The one-dimensional soft-Coulomb model of H₅⁺

Four electrons on a continuous line repel by w(r) = 1/√(r² + 2.25), in atomic units. Fixed nuclei of charges 1, 1, 1, 1 and 1 at x = −5, −3.5, −1.5, 2.5 and 5 attract each with v(x) = −1/√((x + 5)² + 2.25) − 1/√((x + 3.5)² + 2.25) − 1/√((x + 1.5)² + 2.25) − 1/√((x − 2.5)² + 2.25) − 1/√((x − 5)² + 2.25). E is the lowest singlet, and E′ the lowest triplet. Nuclear repulsion is not included.

Bounds, including those on v and orbital energies, are rounded outwards (lower ones down, upper ones up). Gaps come from the printed numbers.

Cutting the line at ±16 with Neumann conditions can only lower E, and v ≥ −0.340 outside. With one, two, three or four electrons out there, their repulsion dropped and the rest bounded as below, the energy is at least −3.906 − 0.340 = −4.246, −2.907 − 2 × 0.340 = −3.587, −1.663 − 3 × 0.340 = −2.683 or −4 × 0.340 = −1.360. So a lower bound for |x| < 16 holds on the whole line, up to −4.246.

At the nuclei, v(−5) = −2/3 − 1/√4.5 − 1/√14.5 − 1/√58.5 − 1/√102.25 = −1.630, v(−3.5) = −1/√4.5 − 2/3 − 1/√6.25 − 1/√38.25 − 1/√74.5 = −1.816, v(−1.5) = −1/√14.5 − 1/√6.25 − 2/3 − 1/√18.25 − 1/√44.5 = −1.713, v(2.5) = −1/√58.5 − 1/√38.25 − 1/√18.25 − 2/3 − 1/√8.5 = −1.536 and v(5) = −1/√102.25 − 1/√74.5 − 1/√44.5 − 1/√8.5 − 2/3 = −1.374. Inside the cuts, orbitals 1 to 6 have energies of at least −1.663, −1.429, −1.325, −1.127, −0.959, −0.776. Dropping w gives E ≥ −2 × 1.663 − 2 × 1.429 = −6.184.

A preliminary trial state gives E ≤ −4.52. Bazley's inequality w ≥ P[P(w + c)⁻¹P]⁻¹P − c holds for any projection P and shift c > 0. If P keeps the orbital products with energy under the cutoff −4.52 + 6c, all others stay at or above −4.52, and a finite matrix gives the bound. Projected singly, the pairs in the orbitals (1,1,2,2), even or odd under exchange, would trade means for harmonic means:
pair | number | ⟨w⟩ | 1/⟨1/(w + 0.02)⟩ − 0.02
(1,1) even | 1 | 0.489 | 0.441
(1,2) odd | 3 | 0.291 − 0.043 ≈ 0.248 | 0.213
(1,2) even | 1 | 0.291 + 0.043 ≈ 0.334 | 0.254
(2,2) even | 1 | 0.362 | 0.272
First order is about −6.184 + 0.489 + 3 × 0.248 + 0.334 + 0.362 ≈ −4.255. The cutoff −4.4 keeps 211 singlets and gives −4.531. The best trial state's main configurations in the first eight orbitals have these uncertified weights.
orbitals | energy | in that matrix's lowest state | in the best trial state
(1,1,2,2) | −2 × 1.663 − 2 × 1.429 = −6.184 | 0.4319 | 0.4299
(1,1,2,3) | −2 × 1.663 − 1.429 − 1.325 = −6.080 | 0.2782 | 0.2772
(1,1,2,4) | −2 × 1.663 − 1.429 − 1.127 = −5.882 | 0.1171 | 0.1167
(1,2,2,3) | −1.663 − 2 × 1.429 − 1.325 = −5.846 | 0.0536 | 0.0527
(1,1,2,5) | −2 × 1.663 − 1.429 − 0.959 = −5.714 | 0.0201 | 0.0201
(1,2,3,3) | −1.663 − 1.429 − 2 × 1.325 = −5.742 | 0.0147 | 0.0149
(1,1,2,6) | −2 × 1.663 − 1.429 − 0.776 = −5.531 | 0.0134 | 0.0137
all others | – | 0.0710 | 0.0748

Rayleigh–Ritz with walls at ±16 gives upper bounds, and gaps are relative to w's effect, 1.66.
c | cutoff | Neumann states | lower | upper | gap | time
0.02 | −4.4 | 211 | −4.5304 | −4.5272 | 0.19% | 0.15 s
0.1 | −3.92 | 512 | −4.5290 | −4.5277 | 0.078% | 0.32 s
0.2 | −3.32 | 1246 | −4.52841 | −4.52793 | 0.029% | 1.2 s
So −4.52841 ≤ E ≤ −4.52793. Removing electrons in turn (the least spin is lowest, by Lieb–Mattis) leaves H₅²⁺ in [−3.90537, −3.90512], costing 0.62256 to 0.62329, then H₅³⁺ in [−2.90697, −2.90696], costing 0.99815 to 0.99841, then H₅⁴⁺ in [−1.66260, −1.66259], costing 1.24436 to 1.24438.

The same method encloses the other state.
state | bound without w (inside the cuts) | main orbitals and weight | lower | upper | minus E
lowest triplet | −6.080 | (1,1,2,3), 55% | −4.44824 | −4.44734 | [0.07969, 0.08107]

Moving the five nuclei gives:
spacings | nuclear repulsion | that plus E | E′ − E
0.5, 1, 3, 1.5 | 3.4209 | [−1.94968, −1.94885] | [0.17487, 0.17731]
1, 1.5, 3.5, 2 | 2.8229 | [−2.10071, −2.09971] | [0.11974, 0.12274]
1.5, 2, 4, 2.5 | 2.368188 | [−2.16023, −2.15974] | [0.07969, 0.08107]
2, 2.5, 4.5, 3 | 2.0244 | [−2.1667, −2.1651] | [0.0509, 0.0546]
3, 3.5, 5.5, 4 | 1.5551 | [−2.11129, −2.11065] | [0.02281, 0.02515]
So along this path the total has a local minimum between (1.5, 2, 4, 2.5) and (3, 3.5, 5.5, 4).